Blume–Capel model on the hyperkagome lattice, with J₁, J₂ and D

The infinite hyperkagome lattice has sites (1,−1,−1), (2,0,−1), (−1,1,−1), (1,0,0), (0,1,0), (−1,2,0), (−1,−1,1), (0,0,1), (2,2,1), (0,−1,2), (2,1,2), (1,2,2), repeated with periods (4,0,0), (0,4,0) and (0,0,4), with metric R² = x² + y² + z². Each site has a spin S = 0 or ±1, and H = Σ J SᵢSⱼ + Σ D Sᵢ², counting each pair once, with couplings labelled by symmetry class.

class | R² | example | pairs per site
1 | 2 | (1,0,0) to (0,1,0) | 2
2 | 6 | (2,0,−1) to (0,1,0) | 2

Bound the ground-state energy per site, E₀, for (J₁, J₂, D) = (5, 1, 1), (4, −1, 3), (−3, 1, 3) and (4, 1, −1).

With spatial averages Q = ⟨S²⟩ and C = ⟨SᵢSⱼ⟩, the energy per site is E = 2J₁C₁ + 2J₂C₂ + DQ. An inequality that holds in every state of a small cluster can be averaged over all the cluster's symmetry images. That makes it a linear constraint on these moments in any configuration, periodic or not. Below, a, b, c, … are the values on a cluster's sites, in order, and brackets give the classes of their pairs. Each step adds a constraint that the last optimum violates, and minimizes E again. The steps were picked from a wider search, with the final certificate known.

For (5, 1, 1), E = Q + 10C₁ + 2C₂. Term by term, E ≥ −12 at the moments (Q, C₁, C₂) = (0, −1, −1).
On the pair a (2,0,−1), b (0,1,0) [in class 2], a² + ab ≥ 0 in all 3² states, so L₁ = Q + C₂ ≥ 0. It was −1 at the last optimum; now linear programming gives E ≥ −11 at (1, −1, −1).
On the equilateral triangle a (1,0,0), b (0,1,0), c (0,0,1) [all pairs in class 1], ab + ac + bc ≥ −1 in all 3³ states, so L₂ = 1 + 3C₁ ≥ 0. It was −2; now E ≥ −13/3 at (1, −1/3, −1).
On (2,0,−1), (1,0,0), (0,1,0) [ab, bc in class 1; ac in 2], a² + c² + ab + 2ac + bc ≥ 0 in all 3³ states, so L₃ = Q + C₁ + C₂ ≥ 0. It was −1/3; now E ≥ −11/3 at (1, −1/3, −2/3).
On the sites of L₃, ab + ac + bc ≥ −1 in all 3³ states, so L₄ = 1 + 2C₁ + C₂ ≥ 0. It was −1/3; now E ≥ −10/3 at (2/3, −1/3, −1/3).
The certificate is E + 10/3 = (7/3)L₂ + L₃ + L₄, in which no term is negative. From above, a search of periodic cells suggests S = 0 at (0,−1,−2), (0,3,−2), (3,1,−1), (2,4,−1), (0,0,1), (7,3,1), (−2,1,2), (0,3,2), (3,1,3), (3,5,3); S = −1 at (2,1,−2), (1,2,−2), (0,−3,0), (1,0,0), (4,1,0), (−1,2,0), (7,2,0), (1,4,0), (0,−4,1), (2,−2,1), (−1,−1,1), (4,0,1), (2,2,1), (−1,3,1), (2,6,1), (2,−3,2), (0,7,2), (1,−1,3), (2,0,3), (−1,1,3), (1,3,3), (2,4,3), (1,7,3), (0,1,4), (1,2,6); otherwise S = +1, with periods (4,0,4), (−4,4,4), (4,8,0) (60-site cell). Per cell SᵢSⱼ sums to −40 over 120 and −40 over 120 pairs, and the moments are (5/6, −1/3, −1/3), so −10/3 ≤ E₀ ≤ −19/6. The gap, 1/6, comes from L₃ = 1/6. The search did not close it.
Relative to the ordering energy (a uniformly random configuration’s energy minus this one’s), 2/3 + 19/6 = 23/6, the gap went 230%, 204%, 30%, 13%, 4.3%, and dropping one constraint widens it to 126% (L₂), 13% (L₃) or 13% (L₄). The simpler choice of S = −1 where 2x + 3y − z ≡ 0, 1, 3 mod 8; S = +1 for 4, 5, 7; otherwise S = 0 (24-site cell) has moments (2/3, −1/3, −1/6), so the certificate's nonzero terms are L₃ = 1/6 and L₄ = 1/6, and it lies 1/6 + 1/6 = 1/3 above the lower bound.

For (4, −1, 3), E = 3Q + 8C₁ − 2C₂. With L₁ to L₄, E ≥ −14/3 at (0, −1/3, 1).
On the sites of L₁, the integer N = a−b has ⟨N⟩ = 0 and ⟨N²⟩ = 2Q − 2C₂, so N(N−1) ≥ 0 gives L₅ = Q − C₂ ≥ 0. It was −1; now E ≥ −5/2 at (1/6, −1/3, 1/6).
On (1,0,0), (0,1,0) [in class 1], b² + ab ≥ 0 in all 3² states, so L₆ = Q + C₁ ≥ 0. It was −1/6; now E ≥ −7/3 at (1/3, −1/3, 1/3).
On the sites of L₂, a² + b² + c² + 2ab + 2ac + 2bc ≥ 0 in all 3³ states, so L₇ = Q + 2C₁ ≥ 0. It was −1/3; now E ≥ −2 at (2/3, −1/3, 2/3).
The certificate is E + 2 = 2L₂ + 2L₅ + L₇. Take S = −1 at (1,0,0), (2,2,1), (0,3,2), (3,1,3); S = +1 at (0,1,0), (3,3,1), (1,2,2), (2,0,3); otherwise S = 0, with periods (4,0,0), (0,4,0), (0,0,4) (12-site cell). Per cell SᵢSⱼ sums to −8 over 24 and 16 over 24 pairs, which matches the optimum, so E₀ = −2.
Relative to the ordering energy, 2 + 2 = 4, the gap went 67%, 13%, 8.3%, 0, and dropping one constraint reopens it to 25% (L₂), 17% (L₅) or 8.3% (L₇). For general couplings the multipliers are (2J₁ − 4J₂ − 2D)/3 on L₂, −2J₂ on L₅ and 2J₂ + D on L₇. Varying D alone, the proof holds for 2 ≤ D ≤ 6. Below 2 the structure is beaten by S = +1 where 2x + z ≡ 0, 3 mod 4; otherwise S = −1 (12-site cell), with moments (1, −1/3, 1). Above 6 it is beaten by S = 0 everywhere, with moments (0, 0, 0).

For (−3, 1, 3), E = 3Q − 6C₁ + 2C₂. With L₁ to L₇, E ≥ −6 at (0, 1, 0).
On the sites of L₆, (b−a)(b−a−1) ≥ 0 gives L₈ = Q − C₁ ≥ 0. It was −1; now E ≥ −5 at (1, 1, −1).
On the sites of L₃, (2b−a−c)(2b−a−c−1) ≥ 0 gives L₉ = 3Q − 4C₁ + C₂ ≥ 0. It was −2; now E ≥ −2 at (1, 1/2, −1).
On the sites of L₃, −ab + ac − bc ≥ −1 in all 3³ states, so L₁₀ = 1 − 2C₁ + C₂ ≥ 0. It was −1; now E ≥ −1 at (1/2, 1/4, −1/2).
The certificate is E + 1 = L₉ + L₁₀. Take S = −1 everywhere. Per cell SᵢSⱼ sums to 24 over 24 and 24 over 24 pairs, and the moments are (1, 1, 1), so E₀ = −1.
Relative to the ordering energy, 2 + 1 = 3, the gap went 167%, 133%, 33%, 0, and dropping one constraint reopens it to 22% (L₉) or 33% (L₁₀).

For (4, 1, −1), E = −Q + 8C₁ + 2C₂. With L₁ to L₁₀, E ≥ −13/3 at (1, −1/3, −1/3).
The certificate is E + 13/3 = (4/3)L₂ + 2L₄ + (1 − Q). Take S = −1 where 2x + y ≡ 0, 3 mod 4; otherwise S = +1 (12-site cell). Per cell SᵢSⱼ sums to −8 over 24 and −8 over 24 pairs, which matches the optimum, so E₀ = −13/3.
Relative to the ordering energy, −2/3 + 13/3 = 11/3, dropping one constraint reopens the gap to 18% (L₂) or 18% (L₄). As C₂ = −1/3 − (2/3)L₂ + L₄, any configuration within ε of E₀ has −1/3 − (1/2)ε ≤ C₂ ≤ −1/3 + (1/2)ε.

The searches whose results were kept took 0.8 s.